Seven neutrons in the 0j15/2 shell with an attraction in J = 10 pairs alone: bounds on the lowest I = 5/2 level

Seven neutrons occupy one j = 15/2 orbit, a finite basis of 16 states. In MeV,
H = −n₁₀,
where n_J counts the pairs of angular momentum J = 0, 2, …, 14. The lowest level thus has as many J = 10 pairs as its quantum numbers permit. Bound E, the lowest of the 13 levels with total spin I = 5/2.

Bounds are rounded outwards (lower ones down, upper ones up), and the certificate's collected terms down. Gaps and percentages come from the printed numbers.

⟨H⟩ depends only on the mean n_J ≥ 0, so minimizing it under any conditions that every state obeys bounds E from below. There are 7·6/2 = 21 pairs, so E ≥ 21·(−1) = −21. Written as a sum over pairs, I² fixes X = 6 n₂ + 20 n₄ + 42 n₆ + 72 n₈ + 110 n₁₀ + 156 n₁₂ + 210 n₁₄ at I(I + 1) + 7·5·j(j + 1) = 35/4 + 8925/4 = 2240. These sum rules give −20.37, at n₀ = 7/11 and n₁₀ = 224/11.

The square of the rank-k multipole operator (k = 2, …, 15) can't be negative. Recoupled into pairs, it is G_k = 7 + 2 Σ R_k(J) n_J ≥ 0, with R_k(J) = −16{15/2 15/2 J; 15/2 15/2 k} (a 6j symbol). With v particles unpaired (the seniority), the quasi-spin Casimir gives n₀ = (7 − v)(11 − v)/32. The levels divide into 1 with v = 3, 5 with v = 5 and 7 with v = 7, so n₀ ≤ 1.

Of these 15 inequalities the minimum violates five. Each step imposes the violated one that raises the bound most. Only the closest runners-up are named, and bounds come from the unrounded minima.
1. G₂ = 7 + (3570 n₀ + 3074 n₂ + 2010 n₄ + 602 n₆ − 798 n₈ − 1710 n₁₀ − 1526 n₁₂ + 490 n₁₄)/1785 is −11.2 there. Imposing G₂ ≥ 0 gives E ≥ −14.90, at n₀ ≈ 3.241, n₁₀ ≈ 14.894 and n₁₄ = 2.865. In its place, G₁₁ (which was −7.1) would give −15.78, G₁₀ (which was −5.2) would give −17.15 and G₆ (which was −3.5) would give −17.81.
2. G₅ = 7 − (25194 n₀ + 9386 n₂ − 8758 n₄ − 7462 n₆ + 6738 n₈ + 4914 n₁₀ − 9438 n₁₂ + 11154 n₁₄)/12597 is −7.83 there. Imposing G₅ ≥ 0 gives E ≥ −13.76, at n₂ ≈ 1.17, n₄ ≈ 2.92, n₁₀ ≈ 13.75 and n₁₄ ≈ 3.15. In its place, G₁₁ (which was −8.9) would give −14.56, n₀ ≤ 1 would give −14.63 and G₁₃ (which was −0.86) would give −14.86.
3. G₆ = 7 + (125970 n₀ + 21242 n₂ − 55590 n₄ + 4802 n₆ + 39882 n₈ − 36270 n₁₀ + 16354 n₁₂ − 38870 n₁₄)/62985 is −5.0 there. Imposing G₆ ≥ 0 gives E ≥ −12.48, at n₀ ≈ 1.64, n₄ ≈ 2.46, n₁₀ ≈ 12.47, n₁₂ ≈ 2.06 and n₁₄ ≈ 2.37. In its place, G₁₁ (which was −2.7) would give −13.12.
4. G₁₁ ≈ 7 − 2 n₀ + 1.0073 n₂ − 0.7545 n₄ + 0.5643 n₆ − 0.1978 n₈ − 0.6286 n₁₀ − 0.1167 n₁₂ − 0.0035 n₁₄ is −6.2 there. Imposing G₁₁ ≥ 0 gives E ≥ −12.39, at n₀ ≈ 0.406, n₂ ≈ 2.60, n₄ ≈ 0.962, n₁₀ ≈ 12.39, n₁₂ ≈ 2.46 and n₁₄ ≈ 2.18. In its place, n₀ ≤ 1 would give −12.43.
5. G₁₀ = 7 + (1560090 n₀ − 747270 n₂ + 527850 n₄ − 449190 n₆ + 474810 n₈ − 515014 n₁₀ − 244902 n₁₂ − 12054 n₁₄)/780045 is −3.01 there. Imposing G₁₀ ≥ 0 gives E ≥ −11.19, at n₀ ≈ 0.5651, n₂ ≈ 0.1410, n₄ ≈ 0.7675, n₆ ≈ 3.353, n₈ ≈ 1.411, n₁₀ ≈ 11.189 and n₁₄ ≈ 3.575.
Now all 15 hold. For a certificate, subtract the conditions with rounded multipliers, collect terms, and give all 21 pairs the lowest coefficient:
H ≥ H − 0.1882 G₂ − 0.1797 G₅ − 0.1063 G₆ − 0.5092 G₁₁ − 0.5207 G₁₀ − 0.002074 (X − 2240)
≥ −5.8830 − 0.2526 n₀ − 0.2526 n₂ − 0.2527 n₄ − 0.2527 n₆ − 0.2527 n₈ − 0.2527 n₁₀ − 0.1020 n₁₂ − 0.2527 n₁₄
≥ −5.8830 − 21·0.2527 ≥ −11.19.
Leaving out one group at a time, the linear program falls to −15.15 without the even-rank G_k and to −13.33 without the odd-rank G_k, and can spare seniority.

Trial states in this sector bound E from above. The one of seniority 3, with n_J ≈ 1.00, 0.79, 1.24, 2.86, 4.06, 2.89, 4.33, 3.83, gives E ≤ −2.89. One of greatest G₂, with n_J ≈ 0.15, 1.81, 2.64, 2.93, 2.84, 2.27, 2.87, 5.48, gives E ≤ −2.26. The best I = 5/2 vector in 454 determinants (0.2 s), with n_J ≈ 0.27, 1.33, 1.52, 2.44, 2.59, 5.68, 4.05, 3.12, gives E ≤ −5.68. The best vector's excess of 5.51 MeV over −11.19 comes from the certificate's terms (multiplier times value in the unrounded state), led by 0.5092·3.45 for G₁₁ (32%), 0.5207·2.40 for G₁₀ (23%), 0.1797·4.63 for G₅ (15%), 0.1507·4.05 for n₁₂ (11%) and 0.1882·3.15 for G₂ (11%).

For O of the form a†a†a† (T1) or a†a†a (T2), the three-body terms of O†O + OO† ≥ 0 cancel, which leaves 40 matrix conditions on the n_J, of size ≤ 8. Step 5 violates 26, above all T2 at rank 19/2. That one implies −57 n₀ + 139 n₂ − 25 n₄ + 66 n₆ + 19 n₈ − 39 n₁₀ + 37 n₁₂ − 4 n₁₄ ≥ 0, where step 5 has −234, and this cut alone gives −10.27. With all 40, a minimum (uncertified) has n_J ≈ 0.53, 0.86, 1.27, 2.57, 1.82, 8.20, 2.57, 3.18.
conditions | E ≥ | gap | time
sum rules | −20.37 | 735% | <1 ms
linear program | −11.19 | 276% | 3 ms
+ T1 | −9.23 | 178% | 40 ms
+ T2 | −8.20 | 126% | 70 ms
Gaps to the upper bound are shares of the 2.00 MeV of binding below −3.68, the mean energy of all states. So −8.20 ≤ E ≤ −5.68 MeV, with the lower bound from the T2 row, whose own certificate isn't printed.

Nearby spins have these numbers of levels, two lower bounds and upper bound.
I | levels | linear program | + T1, T2 | E ≤
1/2 | 4 | −11.13 | −8.14 | −5.59
3/2 | 10 | −11.20 | −8.22 | −6.40
5/2 | 13 | −11.19 | −8.20 | −5.68
7/2 | 17 | −11.18 | −8.18 | −6.79
9/2 | 21 | −11.16 | −8.15 | −6.63
11/2 | 24 | −11.14 | −8.11 | −6.49
13/2 | 25 | −11.10 | −8.06 | −6.32
15/2 | 29 | −11.06 | −8.01 | −6.90
The ground state lies at or below −6.90. Run on all 31 possible spins, listed or not, the linear program leaves I ≤ 59/2 for it, the least bound among the rest being −6.59 at I = 63/2. Adding T1 and T2 leaves I ≤ 35/2, the least bound among the rest being −6.84 at I = 37/2.